Exactly solvable pieces for the spin-1 Heisenberg model on the J₁–J₂ square lattice, J = (1, 3/4)

Spins 1 sit on the infinite J₁–J₂ square lattice. Its 2D cell has one site (A), and A(1,0) is A shifted by (1,0) cells. Each cell's four bonds form two symmetry classes:
class 1, J₁ = 1: A–A(1,0), A–A(0,1) (first neighbours, making a connected net)
class 2, J₂ = 3/4: A–A(1,1), A–A(1,−1) (second neighbours, making separate nets)
H = Σ J Sᵢ·Sⱼ counts each bond once, with ħ = 1. Bound the ground-state energy per site, e.

Decimal bounds are rounded outwards (lower ones down, upper ones up). Gaps and percentages come from the printed numbers.

Let cₖ be the mean of ⟨S·S⟩ over class k. The classes have 2 and 2 bonds per site, so e = 2c₁ + (3/2)c₂. An operator inequality on a small piece, averaged over its symmetry copies, constrains c₁ and c₂ in any state. Minimizing e under such constraints gives a lower bound. A piece's sites are numbered as listed, and a sum of spins shares its letter with its quantum number.

Single bonds allow −2 ≤ c₁, c₂ ≤ 1, so e ≥ −7, with the optimum c = (−2, −2).

Stars.
(a) On the four-arm star {A, A(1,0), A(−1,0), A(0,1), A(0,−1)}, K = S₂+S₃+S₄+S₅ and T = S₁+K give S₁·K = (1/2)T(T+1) − (1/2)K(K+1) − 1, with minimum −5 at (K, T) = (4, 3) (next −4 at (3, 2), then −3 at (2, 1)). Its four bonds of class 1 give 4c₁ ≥ −5, which the last optimum's −8 violates.
(b) On the eight-arm star {A, A(1,0), A(−1,0), A(0,1), A(0,−1), A(1,1), A(1,−1), A(−1,1), A(−1,−1)}, K = S₂+…+S₉ and T = S₁+K give S₁·K = (1/2)T(T+1) − (1/2)K(K+1) − 1, with minimum −9 at (K, T) = (8, 7) (next −8 at (7, 6), then −7 at (6, 5)). Its bonds 1–2, 1–3, 1–4, 1–5 (class 1) and 1–6, 1–7, 1–8, 1–9 (class 2) give 4c₁ + 4c₂ ≥ −9, which the last optimum's −16 violates.
By (a) and (b), e = (1/8)(4c₁) + (3/8)(4c₁ + 4c₂) ≥ −5/8 − 27/8 = −4, now at c = (−5/4, −1).

Simplices.
(c) On the tetrahedron {A, A(1,0), A(0,−1), A(1,−1)}, T = S₁+S₂+S₃+S₄ gives S₁·S₂ + S₁·S₃ + S₁·S₄ + S₂·S₃ + S₂·S₄ + S₃·S₄ = (1/2)T(T+1) − 4, with minimum −4 at T = 0 (next −3 at 1, then −1 at 2). Its bonds 1–2, 1–3, 2–4, 3–4 (class 1) and 1–4, 2–3 (class 2) give 4c₁ + 2c₂ ≥ −4, which the last optimum's −7 violates.
The new optimum also rests on a piece of an earlier kind.
(d) The four-arm star {A, A(1,1), A(1,−1), A(−1,1), A(−1,−1)} has the levels of (a). Its four bonds of class 2 give 4c₂ ≥ −5, which the last optimum's −4 satisfies.
By (d) and (c), e = (1/8)(4c₂) + (1/2)(4c₁ + 2c₂) ≥ −5/8 − 2 = −21/8, now at c = (−3/8, −5/4).

Complete multipartite pieces gain nothing, as c = (−3/8, −5/4) still satisfies all 4 inequalities kept for these pieces, which aren't listed here.

Pieces with weighted inner bonds.
(e) On the 6-site piece {A, A(1,0), A(0,1), A(1,1), A(0,−1), A(1,−1)}, K = S₃+S₄, L = S₅+S₆, M = K+L and T = S₁+S₂+M give S₁·S₂ + S₁·M + S₂·M + S₅·S₆ + S₃·S₄ = (1/2)T(T+1) − (1/2)M(M+1) + (1/2)L(L+1) + (1/2)K(K+1) − 6, with minimum −7 at (K, L, M, T) = (1, 1, 2, 0), (1, 2, 3, 1) and (2, 2, 4, 2) (next −6), up to swapping like groups of sites. Its seven class-1 and four class-2 bonds give 7c₁ + 4c₂ ≥ −7, which the last optimum's −61/8 violates.
(f) On the 9-site piece {A, A(1,1), A(1,−1), A(−1,1), A(−1,−1), A(1,0), A(−1,0), A(0,1), A(0,−1)}, K = S₆+S₇, L = S₈+S₉, M = K+L, N = S₂+S₃+S₄+S₅+M and T = S₁+N give 2S₁·N + K·L = T(T+1) − N(N+1) + (1/2)M(M+1) − (1/2)L(L+1) − (1/2)K(K+1) − 2, with minimum −17 at (K, L, M, N, T) = (2, 2, 1, 5, 4) and (2, 2, 2, 6, 5) (next −16 at (2, 2, 0, 4, 3) and (2, 2, 3, 7, 6)). Its four class-1 and eight class-2 bonds, counted with their weights, give 8c₁ + 12c₂ ≥ −17, which the last optimum's −18 violates.
By (e) and (f), e = (3/13)(7c₁ + 4c₂) + (5/104)(8c₁ + 12c₂) ≥ −21/13 − 85/104 = −253/104, now at c = (−4/13, −63/52).

Trial states give upper bounds.
Put A up, reversing with each step along the second axis. Then 1 of 2 and 2 of 2 bonds are antiparallel, so c = (0, −1) and e ≤ −3/2 = −1.5.
On each antiparallel bond, with i up and j down, now apply exp(−2iθ SˣᵢSʸⱼ), and write s = sin θ, u = cos θ. These gates commute, and a partner of spin S shortens a site's mean spin by u^(2S). Summing 2S over a site's partners gives m = 12. With g = uᵐ⁻¹, a gated bond's ⟨S·S⟩ is multiplied by gᵢgⱼ + s(gᵢ + gⱼ), and any other's by u^(2S) for each partner that its ends don't share:
  c₁ = (1/2)u⁸ − (1/2)u²² − su¹¹
  c₂ = −u²² − 2su¹¹
At s = 0.1, c ≈ (−0.06199, −1.08458) and e ≤ −1.7508.

Each row keeps the pieces above it, except in the last column. Gaps run from the exact fractions above to the −1.7508 of the gated state, relative to its magnitude.
pieces added | inequalities kept for these pieces (the strongest for each left side) | e ≥ | gap | e ≥ from these and single bonds
single bonds | 4 | −7.0000 | 300% | −7.0000
stars | 7 | −4.0000 | 128% | −4.0000
simplices | 1 | −2.6250 | 50% | −3.0000
complete multipartite pieces | 4 | −2.6250 | 50% | −4.5000
pieces with weighted inner bonds | 63 | −2.4327 | 39% | −2.4327
The last column also rests on:
  4c₁ ≥ −6, from equal weights on the square {A, A(1,1), A(1,0), A(0,1)} (opposite corners first)
  4c₁ + 4c₂ ≥ −10, from equal weights on the complete bipartite graph of 2 + 4 sites {A, A(1,0), A(0,1), A(0,−1), A(1,1), A(1,−1)}
  for simplices, e = (1/2)c₂ + (1/2)(4c₁ + 2c₂) ≥ −1 − 2 = −3
  for complete multipartite pieces, e = (1/8)(4c₁) + (3/8)(4c₁ + 4c₂) ≥ −3/4 − 15/4 = −9/2
Of the inequalities kept in all rows together, 67 aren't printed above, as no bound in the table needs them.

So −2.4327 ≤ e ≤ −1.7508. The gated state leaves slack 2.2278 in (e) and 3.4891 in (f). Multiplied by 3/13 and 5/104, that is 75% and 25% of the gap of 0.6819. With e ≤ −1.7508, single bonds and the lettered inequalities force −1.250 ≤ c₁ ≤ 0.063; −1.250 ≤ c₂ ≤ 0.499.

Varying J₂ alone also uses:
  8c₁ + 2c₂ ≥ −8, from weights 2 (1–2, 1–3, 1–4, 1–5) and 1 (2–3, 4–5) on the bow tie {A, A(1,0), A(0,−1), A(−1,0), A(0,1)}
  38c₁ + 20c₂ ≥ −36, from weights 6 (1–2, 3–4, 5–6) and 5 (1–3, 1–4, 1–5, 1–6, 2–3, 2–4, 2–5, 2–6) on the 6-site piece {A, A(1,0), A(0,1), A(1,1), A(0,−1), A(1,−1)}
The bound is then a broken line:
J₂ | optimal c | e ≥
0 to 1/4 | (−5/4, 1) | −5/2 + 2J₂
1/4 to 10/19 | (−22/21, 4/21) | −44/21 + (8/21)J₂
10/19 to 4/7 | (−1/3, −7/6) | −2/3 − (7/3)J₂
4/7 to 3/2 | (−4/13, −63/52) | −8/13 − (63/26)J₂
3/2 to 2 | (−1/4, −5/4) | −1/2 − (5/2)J₂